Casimir bounds for spins 1 on a ring of 8 with second-neighbour bonds

All 8 sites have spin s = 1. H = Σ J Sᵢ·Sⱼ over 16 bonds:
J = 2 on 1–2, 1–8, 2–3, 3–4, 4–5, 5–6, 6–7, 7–8
J = 1 on 1–3, 1–7, 2–4, 2–8, 3–5, 4–6, 5–7, 6–8
Bound E₀, the lowest of its 6561 energies, by splitting H into solvable pieces.

Bounds are rounded outwards (lower ones down, upper ones up). Gaps, the slack and its shares come from the printed numbers.

If H is a sum of pieces, E₀ is at least the sum of their lowest eigenvalues. S(A) sums the spins on the sites A, so S(A)² = Σ s(s+1) + 2Σ Sᵢ·Sⱼ. Two such spins of sizes a and b, coupled to c (written a ⊗ b → c), have S(A)·S(B) = [c(c+1) − a(a+1) − b(b+1)]/2. Images are under the 16 symmetries generated by (2 8)(3 7)(4 6) and (1 2 3 4 5 6 7 8).

Minimizing each bond, E₀ ≥ −8×2×1×(1 + 1) − 8×1×(1 + 1) = −48. That would need S₁·S(2,3,7,8) = −4×2 = −8, below its minimum −5.

A star is a site with some of its neighbours. A linear program shares the couplings among stars:
  0.5 S₁·S(2,3,8) ≥ −0.5×1×(3 + 1) = −2 [16 images]
Pairs in several pieces get their full J: 4×0.5 = 2 on 1–2; 2×0.5 = 1 on 1–3 (and pairs equivalent by symmetry). So E₀ ≥ −16×2 = −32. No weights do better: ⟨Sᵢ·Sⱼ⟩ = −1.5 on 1–2, 1–8, 2–3, 3–4, 4–5, 5–6, 6–7, 7–8; −1 on 1–3, 1–7, 2–4, 2–8, 3–5, 4–6, 5–7, 6–8 obeys all such inequalities at this energy. But it makes S(1,2,3)² = 6 + 2×(−2×1.5 − 1) = −2, below its minimum 0.

Adding triangles:
  0.5 S(1,2,3)² ≥ 0 [8 images]
Pairs in several pieces get their full J: 2×1 = 2 on 1–2 (and pairs equivalent by symmetry). Subtract the squares' s(s+1) terms, 12×2 = 24. So E₀ ≥ −24. Bicliques such as S(1,2)·S(3,8) gain nothing.

S(A)², S(B)² and S(A)·S(B) commute, so mixed pieces are solvable too, bonded or not:
  (1/7) S₁·S(2,3,7,8) + (1/28) S(2,3,7,8)² is least at 1 ⊗ 2 → 1: (1/7)×(−3) + (1/28)×6 = −3/14 [8 images]
  −(1/14) S₁·S(4,5,6) + (1/28) S(4,5,6)² is least at 1 ⊗ 1 → 2: −(1/14)×1 + (1/28)×2 = 0 [8 images]
  (2/7) S(1,2)·S(3,8) + (3/7) S(1,2)² is least at 1 ⊗ 2 → 1: (2/7)×(−3) + (3/7)×2 = 0 [8 images]
Pairs in several pieces get their full J: 6/7 + 2×2/7 + 2×1/7 + 4×1/14 = 2 on 1–2; 2×2/7 + 2×1/7 + 2×1/14 = 1 on 1–3; 2×1/14 − 2×1/14 = 0 on 1–4, 1–5 (and pairs equivalent by symmetry). Subtract the squares' s(s+1) terms, (62/7)×2 = 124/7. So E₀ ≥ −8×3/14 − 124/7 = −136/7.

Any state's mean energy bounds E₀ from above. A collinear state with 2, 4, 7 down frustrates 1–3, 1–8, 2–4, 3–5, 5–6, 6–8 and gives −6×2 − 4×1 + 4×1 + 2×2 = −8. In a coupled state Sᵢ acts as gᵢS(A) (projection theorem), with g = 1 at first. Joining A to B adds the energy K times the product S(A)·S(B), where K = Σ J gᵢgⱼ over the bonds between them:
  S₄ with S₅, 1 ⊗ 1 → 0: product (0 − 2 − 2)/2 = −2, K = 2, energy −4.
  S₂ with S₃, 1 ⊗ 1 → 0: product (0 − 2 − 2)/2 = −2, K = 2, energy −4.
  S₆ with S₇, 1 ⊗ 1 → 0: product (0 − 2 − 2)/2 = −2, K = 2, energy −4.
  S₁ with S₈, 1 ⊗ 1 → 0: product (0 − 2 − 2)/2 = −2, K = 2, energy −4.
So E₀ ≤ −4×4 = −16, with S = 0.

method | certified E₀ | relative gap to −18.349
16 bonds | ≥ −48.000 | 162%
+ 88 stars | ≥ −32.000 | 74%
+ 8 triangles | ≥ −24.000 | 31%
+ 10 bicliques | ≥ −24.000 | 31%
24 pieces as above | ≥ −19.429 | 5.9%
SDP, ⟨O†O⟩ ≥ 0 for O linear in the spins (4 moments, <0.1 s) | ≥ −22.628 | 23%
SDP, O quadratic (42 moments, <0.1 s) | ≥ −18.700 | 1.9%
collinear | ≤ −8.000 | 56%
coupled | ≤ −16.000 | 13%
diagonalization (blocks ≤ 280, <0.1 s) | −18.350 to −18.349 | 0

Uncertified ⟨Sᵢ·Sⱼ⟩, averaged over images, in the ground state (coupled state in brackets): −1.188 (−1.000) on 1–2, 0.082 (0.000) on 1–3. The last split's slack, −18.349 + 19.429 = 1.08, divides among its pieces by how far their means in that state (from unrounded correlations) exceed their minima:
piece | mean | minimum | share with images
(2/7) S(1,2)·S(3,8) + (3/7) S(1,2)² | 0.0643 | 0 | 48%
−(1/14) S₁·S(4,5,6) + (1/28) S(4,5,6)² | 0.0353 | 0 | 26%
(1/7) S₁·S(2,3,7,8) + (1/28) S(2,3,7,8)² | −0.179 | −3/14 | 26%

Diagonalization finds S = 0 for the ground state. It puts other total spins, led by 1, above −16.816, so at least 1.533 higher.